The band edge of a layered potential

(a) A particle on the line has H = −d²/dx² + V (ħ²/2m = 1). V is periodic, and each period has layers of widths w = (1/2, 1/2, 1, 1, 1) and heights h = (0, 2, 3, 4, 1). Enclose the bottom E₀ of the spectrum.
(b) As in (a), with h = (0, 2, 8, 4, 1).

Bounds are rounded outwards (lower ones down, upper ones up), the free gap is rounded down, and the rank-one test's sum is rounded up. Percentages come from the rounded numbers as printed.

(a) The bottom belongs to a periodic function, and H ≥ V + W′ − W² for any W. The mean of V is μ = (1 + 3 + 4 + 1)/4 = 9/4, an upper bound. With W′ = μ − V, W passes the interfaces at 0, 9/8, 5/4, 1/2, −5/4, 0 plus a constant, so centring it gives E₀ ≥ 9/4 − (5/4)² = 11/16 > 0.687.

On one period −d²/dx² ≥ Δ(1 − |1⟩⟨1|), with Δ ≤ 4π²/(Σw)², the free gap, and |1⟩ the normalized constant. By Cauchy–Schwarz, H ≥ E if E < Δ and Σw/(h + Δ − E) ≤ Σw/Δ. Here π²/4 > 12/5 = Δ, and E = 7/5 passes the rank-one test: 1/2 + 1/6 + 1/4 + 1/5 + 1/2 ≤ 1.617 ≤ 5/3. So E₀ ≥ 7/5 = 1.4.

For an upper bound let g be periodic with mean zero and g″ = V − μ, so that ∫Vg = −∫g′². At depth t in each layer, the first-order correction is
  g = 23/32 + 3t/16 − 9t²/8: ∫g′² = 63/512, ∫g² = 4657/20480
  g = 17/32 − 15t/16 − t²/8: ∫g′² = 769/1536, ∫g² = 3161/61440
  g = 1/32 − 17t/16 + 3t²/8: ∫g′² = 133/256, ∫g² = 2777/15360
  g = −21/32 − 5t/16 + 7t²/8: ∫g′² = 439/768, ∫g² = 4637/15360
  g = −3/32 + 23t/16 − 5t²/8: ∫g′² = 607/768, ∫g² = 709/3072
In all ∫g′² = 481/192, ∫g² = 7621/7680 and ∫(V − μ)g² = −229/1536. So 1 + (3/4)g gives E₀ ≤ 9/4 + (−2405/1024 − 687/8192)/(4 + 22863/40960) < 1.717.

So 1.400 ≤ E₀ ≤ 1.717, a gap of 57% of the depth below V's mean (0.556). Numerically (uncertified) E₀ ≈ 1.6940. On the same scale the lower bounds 0.687 and 1.400 miss it by 181% and 53%, and the upper bounds 2.250 and 1.717 by 100% and 4.1%.

(b) The mean of V is μ = (1 + 8 + 4 + 1)/4 = 7/2, an upper bound. With W′ = μ − V, W passes the interfaces at 0, 7/4, 5/2, −2, −5/2, 0 plus a constant, so centring it gives E₀ ≥ 7/2 − (5/2)² = −11/4 = −2.75, no better than min V.

Here π²/4 > 12/5 = Δ, and E = 25/16 passes the rank-one test: 40/67 + 40/227 + 80/707 + 80/387 + 80/147 ≤ 1.638 ≤ 5/3. So E₀ ≥ 25/16 > 1.562.

At depth t in each layer, the first-order correction is
  g = 43/32 − 7t/16 − 7t²/4: ∫g′² = 1519/1536, ∫g² = 391/640
  g = 11/16 − 35t/16 − 3t²/4: ∫g′² = 1693/512, ∫g² = 1099/15360
  g = −19/32 − 47t/16 + 9t²/4: ∫g′² = 553/256, ∫g² = 27497/15360
  g = −41/32 + 25t/16 + t²/4: ∫g′² = 2539/768, ∫g² = 6877/15360
  g = 17/32 + 33t/16 − 5t²/4: ∫g′² = 907/768, ∫g² = 4229/3072
In all ∫g′² = 2101/192, ∫g² = 33001/7680 and ∫(V − μ)g² = 1991/768. So 1 + (1/2)g gives E₀ ≤ 7/2 + (−2101/256 + 1991/3072)/(4 + 33001/30720) = 56977/28342 < 2.011.

So 1.562 ≤ E₀ ≤ 2.011, a gap of 28% of the depth below V's mean (1.58). Numerically (uncertified) E₀ ≈ 1.9153. On the same scale the lower bounds −2.750 and 1.562 miss it by 295% and 22%, and the upper bounds 3.500 and 2.011 by 100% and 6.1%.